TM gap above band 4 of a centred rectangular photonic crystal of round rods, with plane group c2mm

Light in the plane of an infinite crystal obeys −∇²E = (2πν)² εE, for the field perpendicular to the plane, where ν is 1 over the vacuum wavelength. The cell is spanned by perpendicular vectors of lengths 1 and 1.25, with the extra translation (1/2, 1/2). With centres in fractional coordinates, ε = 12 in discs of radius 0.08 centred at (0, 1/4) and (0, 3/4); ε = 12 in discs of radius 0.05 centred at (0.2, 0) and (0.3, 1/2); and ε = 1 elsewhere. Bound max ν₄(k) and min ν₅(k) over the Brillouin zone.

Bounds, including that on |k|, are rounded outwards (lower ones down, upper ones up). So are the percentages that bound gap/midgap, which come from the printed bounds on ν.

Wave vectors are listed in the reciprocal basis, so exp(2πi G·r) is periodic for integers G = (h, j) with h + j even, and |G|² = h² + 0.64j². The discs fill f = 4×π×0.08²/1.25 ≈ 0.06434 and 4×π×0.05²/1.25 ≈ 0.02513 of the cell. So ε has mean 1.984 and Fourier coefficients 11 × Σ f F S, where F = 2J₁(x)/x at x = 2π|G| × radius, and S is the mean of exp(−2πi G·r) over the centres. These are the first few, with each entry calculated from unrounded values:

G | G² | x | F | S | coefficient
(1, 1) | 1.64 | 0.64, 0.40 | 0.949, 0.980 | 0, 0.309 | 0.084
(0, 2) | 2.56 | 0.80, 0.50 | 0.921, 0.969 | −1, 1 | −0.384
(2, 0) | 4 | 1.01, 0.63 | 0.879, 0.951 | 1, −0.809 | 0.409
(2, 2) | 6.56 | 1.29, 0.80 | 0.807, 0.921 | −1, −0.809 | −0.777
(1, 3) | 6.76 | 1.31, 0.82 | 0.801, 0.919 | 0, 0.309 | 0.079
(3, 1) | 9.64 | 1.56, 0.98 | 0.725, 0.886 | 0, −0.809 | −0.198
(0, 4) | 10.24 | 1.61, 1.01 | 0.710, 0.879 | 1, 1 | 0.745

Write [g] for a function's matrix in the kept plane waves. Ritz's method, with [ε], gives upper bounds. By Cauchy–Schwarz, multiplication by a positive g is at least the operator that is [1/g]⁻¹ on those waves and 0 on the rest. Apply that to g = c − ε, with a constant c > 12. The omitted waves then decouple and see ε = c. So replacing [ε] by c − [1/g]⁻¹ gives lower bounds, so long as each omitted wave has |k + G|² ≥ cν².

Symmetry and time reversal leave 1/4 of the zone, a quadrilateral with corners Γ = (0, 0), (0, 1), (41/50, 0) and (9/50, 1). There |k| ≤ 0.820, so c = (least omitted |G| − 0.820)²/1.28², rounded down, serves up to ν = 1.28. Where a coarse search puts the edges:

waves | next G² | c | ν₄ at Γ | ν₅ at Γ | time
17 | 9.64 | 3.18 | ≤ 0.867, no lower bound | ≤ 1.177, no lower bound | 6 ms
41 | 23.04 | 9.66 | ≤ 0.834, no lower bound | ≤ 1.146, no lower bound | 7 ms
131 | 66.56 | 32.8 | [0.792, 0.816] | [1.085, 1.106] | 52 ms
349 | 179.84 | 96.7 | [0.8085, 0.8130] | [1.0994, 1.1033] | 0.5 s

With 349 waves, the symmetry points and corners have:

k | vacuum ν² | ν₄ | ν₅
Γ | 0, 41/25 (×4) | [0.808, 0.813] | [1.099, 1.104]
(1/2, 1/2) | 0.41 (×2), 1.69 (×2), 2.41 (×2) | [0.770, 0.774] | [1.181, 1.186]
(0, 1) | 16/25 (×2), 1 (×2), 89/25 (×4) | [0.727, 0.732] | [1.187, 1.194]
(41/50, 0) | 0.67 (×3), 1.39, 3.23 (×2) | [0.748, 0.752] | [1.193, 1.199]

The quadratic form is convex in k. So on a triangle, the top Ritz value in the centre's four lowest states is greatest at a corner, and bounds ν₄ from above. Five triangles give ν₄ ≤ 0.8907:

corners | its ν there
Γ, (0, 1), (9/100, 1/2) | 0.8779, 0.7470, 0.7717
Γ, (41/100, 0), (1/2, 1/2) | 0.8710, 0.8120, 0.7965
Γ, (1/2, 1/2), (9/50, 1) | 0.8907, 0.8073, 0.7916
(9/100, 1/2), (0, 1), (9/50, 1) | 0.7766, 0.7369, 0.7568
(41/100, 0), (41/50, 0), (1/2, 1/2) | 0.8126, 0.7890, 0.8083

For ν₅, take the lower-bound form, replace it by its tangent in k at the centre, and add a large penalty, of rank four, on its own four lowest states there. The least eigenvalue is then at most ν₅², and concave in k, so it's least at a corner. Five triangles give ν₅ ≥ 1.0009, as the worst cell keeps the better bound that the same test gave on a larger cell, from which it was cut:

corners | its ν there | bound kept from a larger cell
Γ, (0, 1), (9/100, 1/2) | 1.0234, 1.1553, 1.1459 | –
Γ, (1/2, 1/2), (9/100, 1/2) | 1.0357, 1.1497, 1.1289 | –
Γ, (41/50, 0), (1/2, 1/2) | 0.9945, 1.1387, 1.1553 | 1.0009 on Γ, (41/50, 0), (9/50, 1)
(9/100, 1/2), (0, 1), (9/50, 1) | 1.1281, 1.1826, 1.1885 | –
(9/100, 1/2), (1/2, 1/2), (9/50, 1) | 1.1349, 1.1449, 1.1786 | –

Now bisect the worst cell repeatedly, each half keeping its parent's bound if that is better.

triangles | max ν₄ ≤ | min ν₅ ≥ | gap/midgap ≥ | time
2 + 2 | 0.9299 | 0.9744 | 4.6% | 0.2 s
5 + 5 | 0.8907 | 1.0009 | 11.6% | 0.6 s
20 + 20 | 0.8185 | 1.0956 | 28.9% | 2.4 s
80 + 80 | 0.8130 | 1.0994 | 29.9% | 9.8 s

So 0.8130 < ν < 1.0994 has no TM mode. Conversely ν₄ ≥ 0.8085 at Γ and ν₅ ≤ 1.1033 there too, which encloses both edges and limits the ratio to 30.9%. Before rounding, the cutoff's uncertainty in those two levels makes up nearly all of the enclosures' combined width. Those two Ritz states hold 74% and 43% of their electric energy where ε = 12.

TE modes fill this gap: band 3 runs from below 0.776 at (41/50, 0) to above 1.13 at (1/2, 1/2).

With 143 waves and other sizes:

radius | max ν₄ | min ν₅
0.065, 0.035 | [0.922, 0.982] | [1.181, 1.205]
0.075, 0.045 | [0.825, 0.865] | [1.114, 1.144]
0.085, 0.055 | [0.746, 0.772] | [1.035, 1.066]
0.095, 0.065 | [0.692, 0.711] | [0.955, 0.986]

Raising ε anywhere lowers every frequency, so 0.865 < ν < 1.035 stays free of TM modes even if each radius errs independently by up to 0.005.